The third electron miniband of a GaAs/AlGaAs superlattice with eight layers in 40.5 nm

At zero in-plane momentum, an electron's envelope u(z) has H = −(d/dz) p (d/dz) + V, with p = (38.1/m) meV nm² for a relative mass m. These model layers repeat without end:

layer | material | d (nm) | V (meV) | m
1 | Al0.2Ga0.8As | 1.5 | 165 | 0.084
2 | GaAs | 10 | 0 | 0.067
3 | Al0.1Ga0.9As | 2.5 | 85 | 0.075
4 | Al0.2Ga0.8As | 3.5 | 165 | 0.084
5 | GaAs | 8 | 0 | 0.067
6 | Al0.2Ga0.8As | 1.5 | 165 | 0.084
7 | GaAs | 10 | 0 | 0.067
8 | Al0.1Ga0.9As | 3.5 | 85 | 0.075

Enclose miniband 3 for all Bloch vectors, in meV.

All bounds are rounded outwards (lower ones down, upper ones up). Widths, gaps and percentages come from the printed bounds.

A free (Neumann) cut lets u jump, so it can only lower the levels. A hard (Dirichlet) one forces u = 0, and can only raise them. Neither leaves any dependence on the Bloch vector. Cutting all eight interfaces leaves boxes with levels V + p(jπ/d)², from j = 0 if free and j = 1 if hard. Here p ≈ 453.6, 568.7, 508, 453.6, 568.7, 453.6, 568.7, 508 and pπ²/d² ≈ 1990, 56.1, 802, 365, 87.7, 1990, 56.1, 409. Rounded outwards, the free levels start 0, 0, 0, 56 and the hard ones 57, 57, 88, 225.

Cutting through the middles of layers 1, 4 and 6 leaves three wells.

between layers | lowest free levels ≥ | lowest hard levels ≤
1 and 4 | 19.17, 81.41 | 30.79, 119.12
4 and 6 | 25.42, 114.43 | 50.91, 204.45
6 and 1 | 18.87, 78.26 | 30.69, 118.32

Sorted, these put miniband 3 in [25.42, 50.91] and miniband 4 above 78.26, which proves a gap between them.

Each level is certified by a count. A layer's solution with end values u and w gives ⟨H − E⟩ = a(u² + w²) − 2buw, where q = √(|E − V|/p), a = pq cot qd and b = pq/sin qd (hyperbolic if E < V). Adding these forms gives an exact Schur complement, a cyclic matrix in which neighbouring interfaces couple by −b (the last by +b if u is antiperiodic). So the levels below E number Σ ⌊qd/π⌋, over layers with E > V, plus that matrix's negative pivots (Wittrick–Williams).

By Floquet theory the bottom of miniband 3 is the third periodic level. At E = 39.03, with p and q unrounded in the later columns:

layer | E − V | q | qd | a | b
1 | −125.97 | 0.5270 | 0.791 | 362.889 | 273.042
2 | 39.03 | 0.2620 | 2.620 | −259.140 | 298.912
3 | −45.97 | 0.3008 | 0.752 | 240.138 | 185.238
4 | −125.97 | 0.5270 | 1.845 | 251.289 | 77.522
5 | 39.03 | 0.2620 | 2.096 | −86.306 | 172.173
6 | −125.97 | 0.5270 | 0.791 | 362.889 | 273.042
7 | 39.03 | 0.2620 | 2.620 | −259.140 | 298.912
8 | −45.97 | 0.3008 | 1.053 | 195.188 | 121.431

From the interface before layer 1, the diagonal is 558.077, 103.749, −19.002, 491.427, 164.983, 276.583, 103.749, −63.952 and the corner entry −121.431. These rounded entries have pivots 558, −29.8, 2975, 480, 152, 82.1, −804, 0.30, of the same signs as the exact ones, so the count is 0 + 2 = 2 and the bottom is above 39.03.

The top of miniband 3 is the third antiperiodic level. At E = 39.62:

layer | E − V | q | qd | a | b
1 | −125.38 | 0.5258 | 0.789 | 362.617 | 273.170
2 | 39.62 | 0.2640 | 2.640 | −273.437 | 311.926
3 | −45.38 | 0.2989 | 0.747 | 239.680 | 185.455
4 | −125.38 | 0.5258 | 1.840 | 250.809 | 77.693
5 | 39.62 | 0.2640 | 2.112 | −90.149 | 175.092
6 | −125.38 | 0.5258 | 0.789 | 362.617 | 273.170
7 | 39.62 | 0.2640 | 2.640 | −273.437 | 311.926
8 | −45.38 | 0.2989 | 1.046 | 194.587 | 121.700

From the interface before layer 1, the diagonal is 557.204, 89.180, −33.757, 490.489, 160.660, 272.468, 89.180, −78.850 and the corner entry 121.700. These rounded entries have pivots 557, −44.7, 2141, 474, 148, 65.2, −1055, −0.044, of the same signs as the exact ones, so the count is 0 + 3 = 3 and the top is below 39.62.

Bisecting on the same count gives the levels for each choice of cut:

cut at | bottom ≥ | top ≤ | excess over the last row's width | time
every interface | 0 | 88 | 1.5×10⁴% | –
every barrier | 25.42 | 50.91 | 4257% | 0.5 s
middle of layer 1 only | 38.888 | 39.643 | 29% | 0.1 s on average
middle of layer 2 only | 27.3 | 85.3 | 9815% | –
middle of layer 3 only | 38.991 | 39.621 | 7.7% | –
middle of layer 4 only | 36.69 | 42.04 | 815% | –
middle of layer 5 only | 37.3 | 83.4 | 7780% | –
middle of layer 6 only | 27.9 | 46.2 | 3028% | –
middle of layer 7 only | 26.6 | 80.0 | 9028% | –
middle of layer 8 only | 37.51 | 41.43 | 570% | –
no cut | 39.035 | 39.620 | – | 0.1 s

The free cut in layer 6 loses about 11 at the bottom. Adding γu² just after it and subtracting γu² just before it changes nothing in the uncut crystal, but makes the bound 36.026 at γ = −180, 39.031 at γ = −360 and 33.946 at γ = −720 meV nm. These γ are chosen from the uncut crystal's edge state, as about half, once and twice its p(du/dz)/u ≈ −358 there.

With no cut, the bottom is also at most 39.036 and the top at least 39.619, so the width lies in [0.583, 0.585]. Miniband 2 ends in [25.835, 25.836], so the gap below lies in [13.199, 13.201]. Miniband 4 starts in [85.271, 85.272], so the gap above lies in [45.651, 45.653].